An electron around a charged core in a spherical shell with a Robin wall: local-energy bounds

In effective atomic units, H = −½∇² − 1/r acts in the 3D continuum region 0.5 < r < 2, with ∂ψ/∂r = ½ψ at r = 0.5 and ψ = 0 at r = 2. Bound E, the lowest level with ℓ = 0, from both sides. Levels are counted within that sector.

Bounds, including intermediate ones, are rounded outwards (lower ones down, upper ones up). Gaps and shortfalls come from the printed numbers.

Since −1/r ≥ −2, and the lowest level without it is at least 1.439, E ≥ −0.5610.

Put r = 0.5 + 1.5x and write the radial function as f(x)/r. On 0 < x < 1,
  Hf = [−(2 + 6x)f″ − 18f]/(9 + 27x).
The boundary conditions are f′(0) = (15/4)f(0) and f(1) = 0. If f > 0 inside, E lies between the extremes of the local energy e = Hf/f (Barta). For e to stay finite, f needs f″(1) = 0.

For f = a₀ + a₁x + a₂x² + a₃x³ that means 15a₀ − 4a₁ = 0, a₀ + a₁ + a₂ + a₃ = 0 and a₂ + 3a₃ = 0, so f = 8 + 30x − 57x² + 19x³ = (1 − x)(8 + 38x − 19x²). Then e = (28 + 114x²)/(24 + 186x + 285x² − 171x³), which is least near x = 0.51 and greatest at x = 0, so 0.338 ≤ E ≤ 7/6.

Degree 5 allows:
  f = (1 − x)(4 + 19x − 2x² − 9x³ + 3x⁴) = 4 + 15x − 21x² − 7x³ + 12x⁴ − 3x⁵,
  f′ = 15 − 42x − 21x² + 48x³ − 15x⁴,
  f″ = −42 − 42x + 144x² − 60x³,
  (9 + 27x)·Hf = 12 + 66x + 342x² − 618x³ + 144x⁴ + 54x⁵,
  e = (4 + 26x + 140x² − 66x³ − 18x⁴)/(12 + 93x + 165x² − 45x³ − 72x⁴ + 27x⁵).
Expand both polynomials in x^j(1 − x)^(5 − j):
j | numerator | denominator | ratio
0 | 4 | 12 | 0.333
1 | 46 | 153 | 0.301
2 | 284 | 657 | 0.432
3 | 550 | 1128 | 0.488
4 | 394 | 765 | 0.515
5 | 86 | 180 | 0.478
The denominators are positive, so f has no other zero and e is a weighted mean of the ratios. Rows 1 and 4, rounded outwards, prove 0.300 ≤ E ≤ 0.516. Subdivision sharpens that to 0.328 ≤ E ≤ 0.494, with e least near x = 0.03.

Degree 9 does better:
  f = (1 − x)(24 + 114x − 17x² − 73x³ + 75x⁴ − 70x⁵ + 54x⁶ − 25x⁷ + 5x⁸) = 24 + 90x − 131x² − 56x³ + 148x⁴ − 145x⁵ + 124x⁶ − 79x⁷ + 30x⁸ − 5x⁹,
  f′ = 90 − 262x − 168x² + 592x³ − 725x⁴ + 744x⁵ − 553x⁶ + 240x⁷ − 45x⁸,
  f″ = −262 − 336x + 1776x² − 2900x³ + 3720x⁴ − 3318x⁵ + 1680x⁶ − 360x⁷,
  (9 + 27x)·Hf = 92 + 624x + 822x² − 3848x³ + 7296x⁴ − 13074x⁵ + 14316x⁶ − 7938x⁷ + 1620x⁸ + 90x⁹,
  e = (92 + 716x + 1538x² − 2310x³ + 4986x⁴ − 8088x⁵ + 6228x⁶ − 1710x⁷ − 90x⁸)/(216 + 1674x + 2925x² − 1116x³ − 1296x⁴ + 1395x⁵ − 1404x⁶ + 1233x⁷ − 630x⁸ + 135x⁹).
Expand both polynomials in x^j(1 − x)^(9 − j):
j | numerator | denominator | ratio
0 | 92 | 216 | 0.4259
1 | 1544 | 3618 | 0.4268
2 | 10578 | 24093 | 0.4390
3 | 36232 | 84375 | 0.4294
4 | 75112 | 174393 | 0.4307
5 | 97734 | 224946 | 0.4345
6 | 79190 | 183159 | 0.4324
7 | 39314 | 91764 | 0.4284
8 | 11214 | 25839 | 0.4340
9 | 1362 | 3132 | 0.4349
Rows 0 and 2, rounded outwards, prove 0.4259 ≤ E ≤ 0.4391. Subdivision sharpens that to 0.4259 ≤ E ≤ 0.4349, with e least at x = 0.

The next level in the sector is Δ ≈ 4.87 higher. Polynomials fitted to flatten e about a numerical solution's energy, checked exactly, give:
degree | lower | upper | gap/Δ | seconds
5 | 0.400 | 0.466 | 0.014 | 0.02
7 | 0.4285 | 0.4351 | 0.0014 | 0.01
9 | 0.43136 | 0.43206 | 1.4e-4 | 0.01
11 | 0.431663 | 0.431738 | 1.5e-5 | 0.02
14 | 0.4316989 | 0.4317016 | 5.5e-7 | 0.02

At E ≈ 0.4317 the eigenfunction's series begins 1 + 3.75x − 5.47x² − 2.34x³ + 6.68x⁴ − 9.14x⁵, and f/24 begins 1 + 3.75x − 5.46x² − 2.33x³ + 6.17x⁴ − 6.04x⁵. The printed f of degree 9 has ⟨r⟩ ≈ 1.066, against 1.066 for the eigenfunction (both uncertified). Its bounds are 0.0018 Δ apart, while its mean energy is only 1.9e-8 Δ above E (from unrounded values). The comparison bound falls short of the best upper bound by 0.20 Δ (potential's minimum).

The sector's lowest level of H + gr² is concave in g, with slope ⟨r²⟩. Local-energy bounds put it above 0.444006 at g = 0.01, above 0.419375 at g = −0.01 and below 0.431701 at g = 0. The two chords give 1.2305 ≤ ⟨r²⟩ ≤ 1.2326.